Closed walks for free fermions on an infinite decorated chain of three sites per cell

Each site has one fermion mode, and the number of particles is free. H is the sum of h over all shifts of the site numbers by multiples of 3. Enclose the ground-state energy per cell, e₀, for
  (a) h = (−c₁†c₂ − c₁†c₃ − c₁†c₄ − c₂†c₃ − c₃†c₆ + h.c.)
  (b) h = (−2c₁†c₂ − 2c₁†c₃ + c₁†c₄ − 2c₂†c₃ + c₃†c₆ + h.c.)
  (c) h = (−2c₁†c₂ − c₁†c₃ − 2c₁†c₄ − 2c₂†c₃ − 2c₃†c₆ + h.c.) + c₁†c₁ + c₂†c₂ + c₃†c₃
  (d) h = (−c₁†c₂ − 3c₁†c₃ − c₁†c₄ − c₂†c₃ − c₃†c₆ + h.c.)

Bounds, including intermediate ones, are rounded outwards (lower ones down, upper ones up). Percentages come from the rounded numbers as printed.

(a) Let T be the one-particle matrix, with traces per cell. Filling its negative levels gives e₀ = (tr T − S)/2, with S = tr |T|. S is bounded through the traces of powers of T, which are sums over closed walks. Here tr T = 0. Applied to each site's unit vector, T, T² and T³ give the nonzero amplitudes (with × marking repeats)
  site 1 (and 3, in another order): {−1 ×4}, {1 ×6, 2 ×2, 4}, {−9, −8 ×2, −5, −3 ×2, −2 ×5, −1 ×4}
  site 2: {−1 ×2}, {1 ×6, 2}, {−5 ×2, −2 ×7, −1 ×4}
Their squared norms add up to tr T² = 2·4 + 2 = 10, tr T⁴ = 2·30 + 10 = 70 and tr T⁶ = 2·276 + 82 = 634. By Hölder's inequality, √((tr T²)³/tr T⁴) ≤ S ≤ √(n tr T²) for n sites. That is √(10³/70) ≤ S ≤ √(3·10), or 3.7796 ≤ S ≤ 5.4773.

By the rows' sums of absolute values, every level has a size x between 0 and 4. Sum over the levels a polynomial that is nonnegative there, and whose only odd power is x:
  (2x − 3)²(4 − x)(x + 7) = −4x⁴ + 139x² − 363x + 252, so S ≤ (−4·70 + 139·10 + 252·3)/363 = 622/121 ≤ 5.1405
  (2x² − 9x + 8)²(4x² + 36x + 97) = 16x⁶ − 456x⁴ + 6033x² − 11664x + 6208, so S ≤ (16·634 − 456·70 + 6033·10 + 6208·3)/11664 ≤ 4.9021
  x(2x − 5)²(4 − x)(36x² + 324x + 845) = −144x⁶ + 4504x⁴ − 56325x² + 84500x, so S ≥ (144·634 − 4504·70 + 56325·10)/84500 ≥ 4.0149
Finally, e₀ = −S/2.

Hence −2.4511 ≤ e₀ ≤ −2.0074, a gap of 22% of the upper bound's depth below the spectrum's mean (at 0). A grid of wavevectors gives −2.360 (uncertified).

(b) Here tr T = 0. Applied to each site's unit vector, T, T² and T³ give the nonzero amplitudes
  site 1 (and 3): {−2 ×2, 1 ×2}, {−4 ×2, −2 ×2, 1 ×2, 4 ×2, 10}, {−36, −28, −16, −6 ×2, −2 ×2, 1 ×2, 8 ×4, 23 ×2}
  site 2: {−2 ×2}, {−2 ×4, 4 ×2, 8}, {−28 ×2, −16, −2 ×4, 8 ×6}
So tr T² = 2·10 + 8 = 28, tr T⁴ = 2·174 + 112 = 460 and tr T⁶ = 2·3732 + 2224 = 9688. By Hölder's inequality, √(28³/460) ≤ S ≤ √(3·28), or 6.9080 ≤ S ≤ 9.1652.

Now x ≤ 6:
  (2x − 5)²(6 − x)(x + 11) = −4x⁴ + 339x² − 1445x + 1650, so S ≤ (−4·460 + 339·28 + 1650·3)/1445 ≤ 8.7212
  (x² − 7x + 10)²(x² + 14x + 59) = x⁶ − 68x⁴ + 2211x² − 6860x + 5900, so S ≤ (9688 − 68·460 + 2211·28 + 5900·3)/6860 = 296/35 ≤ 8.4572
Finally, e₀ = −S/2.

Hence −4.2286 ≤ e₀ ≤ −3.4540, a gap of 22% of the upper bound's depth below the spectrum's mean (at 0). A grid of wavevectors gives −4.073.

(c) Here tr T = 3. Applied to each site's unit vector, T, T² and T³ give the nonzero amplitudes
  site 1 (and 3): {−2 ×3, −1, 1}, {−4 ×2, −2, 2, 4 ×6, 14}, {−52 ×2, −34, −24, −12 ×2, −8 ×4, −4 ×2, 4 ×2, 12 ×2, 32}
  site 2: {−2 ×2, 1}, {−2 ×2, 4 ×4, 9}, {−34 ×2, −16 ×2, −8 ×4, 4 ×4, 17}
So tr T² = 2·14 + 9 = 37, tr T⁴ = 2·332 + 153 = 817 and tr T⁶ = 2·9060 + 3433 = 21553. By Hölder's inequality, √(37³/817) ≤ S ≤ √(3·37), or 7.8739 ≤ S ≤ 10.5357.

Now x ≤ 8:
  (x − 3)²(8 − x)(x + 14) = −x⁴ + 139x² − 726x + 1008, so S ≤ (−817 + 139·37 + 1008·3)/726 = 1225/121 ≤ 10.1240
  (x² − 7x + 10)²(x² + 14x + 59) = x⁶ − 68x⁴ + 2211x² − 6860x + 5900, so S ≤ (21553 − 68·817 + 2211·37 + 5900·3)/6860 ≤ 9.5487
Finally, e₀ = (3 − S)/2.

Hence −3.2744 ≤ e₀ ≤ −2.4369, a gap of 21% of the upper bound's depth below the spectrum's mean (at 3/2). A grid of wavevectors gives −3.123.

(d) Here tr T = 0. Applied to each site's unit vector, T, T² and T³ give the nonzero amplitudes
  site 1 (and 3): {−3, −1 ×3}, {1 ×5, 3, 6 ×2, 12}, {−51, −32 ×2, −13, −9 ×2, −6 ×3, −2 ×2, −1 ×4}
  site 2: {−1 ×2}, {1 ×4, 2, 3 ×2}, {−13 ×2, −6 ×5, −2 ×2, −1 ×4}
So tr T² = 2·12 + 2 = 26, tr T⁴ = 2·230 + 26 = 486 and tr T⁶ = 2·5100 + 530 = 10730. By Hölder's inequality, √(26³/486) ≤ S ≤ √(3·26), or 6.0137 ≤ S ≤ 8.8318.

Now x ≤ 6:
  (2x − 5)²(6 − x)(x + 11) = −4x⁴ + 339x² − 1445x + 1650, so S ≤ (−4·486 + 339·26 + 1650·3)/1445 = 2364/289 ≤ 8.1800
  (x² − 6x + 6)²(x² + 12x + 42) = x⁶ − 54x⁴ + 1188x² − 2592x + 1512, so S ≤ (10730 − 54·486 + 1188·26 + 1512·3)/2592 = 9955/1296 ≤ 7.6814
  x(x − 4)²(6 − x)(7x² + 98x + 400) = −7x⁶ + 524x⁴ − 16192x² + 38400x, so S ≥ (7·10730 − 524·486 + 16192·26)/38400 ≥ 6.2874
Finally, e₀ = −S/2.

Hence −3.8407 ≤ e₀ ≤ −3.1437, a gap of 22% of the upper bound's depth below the spectrum's mean (at 0). A grid of wavevectors gives −3.623.